The 3dδ level of ON¹⁴⁺ at R = 0.8 bohr

An electron in ℝ³ has H = −½Δ − 8/r_A − 7/r_B in atomic units, with A and B fixed 0.8 apart. In ξ = (r_A+r_B)/0.8 and η = (r_B−r_A)/0.8, 3dδ has axial angular momentum m = 2, no node in ξ and no node in η. We enclose the 3dδ eigenvalue E.

Bounds are rounded outwards (lower ones down, upper ones up). Gaps and percentages come from the printed numbers, unless stated otherwise.

At R = 0 the level is the 3d state of charge 15, at −25/2. At large R, 3dδ becomes A's n = 3 parabolic state with n₁ = 0, n₂ = 0, at −32/9.

With E = −(25/8)p², 2r_Ar_B(H−E) splits into
X = −∂(ξ²−1)∂ + 4/(ξ²−1) + p²(ξ²−1) − 12ξ on ξ > 1 and Y = −∂(1−η²)∂ + 4/(1−η²) + p²(1−η²) − 0.8η on |η| < 1.
Let α be X's lowest eigenvalue, and β Y's lowest. Both grow with p, and they cancel at the p of 3dδ. So any p and λ with α ≥ λ ≥ −β prove E ≥ −(25/8)p², and the reverse inequalities prove the reverse.

For a lower bound take p = 1.79 and λ = −8.65, and put ν = 12/2p = 600/179 and x = 3.58(ξ−1). Expand in Laguerre functions, f = x e^(−x/2) Σ cₖLₖ⁽²⁾(x), whose squared norms go as the binomials C(k+2,2). X is the diagonal 7.16(k+3/2) − ν(ν−1) − 12, plus D†D with D = x d/dx + x/2 − 421/179, minus 7.16/(x+7.16). D†D is a sum of squares that link neighbouring k. The last term is −1 plus more squares, since f²x/(x+7.16) is the minimum of (f−d)² + xd²/7.16 over a second series d with coefficients dₖ. Dropping the squares that reach k ≥ 2 can only lower X + 8.65. It leaves a diagonal tail ≥ 12.8 and this form, exact in the proof and rounded here:
−1.494c₀² + 17.00c₁² + (1.352c₀ + 3c₁)² + (c₀ − d₀)² + 3(c₁ − d₁)² + 0.4190(d₀ − d₁)².
Gaussian elimination, here and below on the exact form, gives the pivots 1.42 (d₀), 0.629 (c₀), 3.16 (d₁), 2.48 (c₁). Each negative one counts an eigenvalue under λ, and with no negative pivot, α ≥ −8.65.

On series Σ (2l+1)uₗPₗ⁽²⁾(η) of associated Legendre functions, Y − 8.65 has the form Σ C(l+2,4)[(2l+1)(l²+l−9.45)uₗ² + 0.8(l+3)(uₗ−uₗ₊₁)² + 3.2041(l+3)(l+4)(uₗ−uₗ₊₂)²/(2l+3)]. Dropping the squares that reach l ≥ 6 leaves a tail ≥ 32.55 and this symmetric 4×4 band matrix:
l | diagonal | to l+1 | to l+2 | pivot
2 | 0.4819 | −4 | −13.73 | 0.482
3 | 192.0 | −24 | −74.76 | 159
4 | 1546 | −84 | – | 1035
5 | 8071 | – | – | 8014
With no negative pivot, β ≥ 8.65 and E ≥ −(25/8)(1.79)² ≥ −10.02.

For an upper bound keep every square, but set the coefficients with k ≥ 2 or l ≥ 6 to zero, which can only raise α and β. At p = 1.78, λ = −8.7 and ν = 300/89, X + 8.7 gives
−1.611c₀² + 16.53c₁² + (1.371c₀ + 3c₁)² + 3(0.3708c₁)² + (c₀ − d₀)² + 3(c₁ − d₁)² + 0.4213(d₀ − d₁)² + 1.685d₁²,
which is about −0.94 at (d₀, c₀, d₁, c₁) = (5, 7, 0, −1), so α < −8.7. Y − 8.7 gives Σ C(l+2,4)[(2l+1)(l²+l−9.5)uₗ² + 0.8(l+3)(uₗ−uₗ₊₁)² + 3.1684(l+3)(l+4)(uₗ−uₗ₊₂)²/(2l+3)], which is about −0.70 at (u₂, u₃, u₄, u₅) = (38, 1, 0, 0). So β < 8.7 and E < −9.90.

Keeping N Laguerre and L Legendre terms, and tuning p, gives these bounds on E. The spreads are the distances between the two bounds on α, and on β, at the true p.
N | L | α spread | β spread | lower | upper | gap/(−E) | time
0 | 0 | – | – | −14.4 | none | – | 9 ms
2 | 2 | 0.01 | 3 | −12.6 | −9.9 | 27% | 10 ms
2 | 4 | 0.01 | 0.004 | −9.9412 | −9.9321 | 0.092% | 6 ms
3 | 6 | 7×10⁻⁵ | 1×10⁻⁶ | −9.934145 | −9.934099 | 0.00046% | 7 ms
4 | 6 | 2×10⁻⁶ | 1×10⁻⁶ | −9.9341152 | −9.9341130 | 2.2×10⁻⁵% | 6 ms
5 | 8 | 1×10⁻⁷ | 1×10⁻¹⁰ | −9.934113537 | −9.934113465 | 7.2×10⁻⁷% | 8 ms
The first row, with no squares, solves 6p + 6/p − 36/p² = 7.8. With long cuts but one whole group of squares omitted, the bound is −12.6 without p²(1−η²) (27% too low), −10.71 without D†D (7.8% too low), −10.48 without 0.8(1−η) (5.5% too low) and −10.16 without the differences of the dₖ (2.3% too low).

Uncertified, the eigenfunctions of X and Y for 3dδ have ⟨ξ⟩ = 2.108, ⟨ξ²⟩ = 4.807, ⟨η⟩ = 0.046 and ⟨η²⟩ = 0.158. So ⟨1/r_A⟩ = (5/2)(2.108 + 0.046)/(4.807 − 0.158) = 1.16, ⟨1/r_B⟩ = (5/2)(2.108 − 0.046)/(4.807 − 0.158) = 1.11. Their unrounded values give ⟨−½Δ⟩ = 7.09 and, by the virial theorem, dE/dR = 3.6.

Going through the united atom's n = 3 shell, cuts that reach a gap of 0.01% before rounding give:
level | ξ, η nodes | p | N | L | E
3sσ | 2, 0 | 1.6 | 5 | 5 | [−7.6157, −7.6153]
3pσ | 1, 1 | 2.0 | 3 | 6 | [−12.573, −12.572]
3pπ | 1, 0 | 1.7 | 3 | 5 | [−8.8079, −8.8076]
3dσ | 0, 2 | 2.4 | 3 | 7 | [−17.594, −17.593]
3dπ | 0, 1 | 2.0 | 3 | 6 | [−12.767, −12.766]
3dδ | 0, 0 | 1.8 | 3 | 5 | [−9.9342, −9.9340]
This proves 3dσ < 3dπ < 3pσ < 3dδ < 3pπ < 3sσ.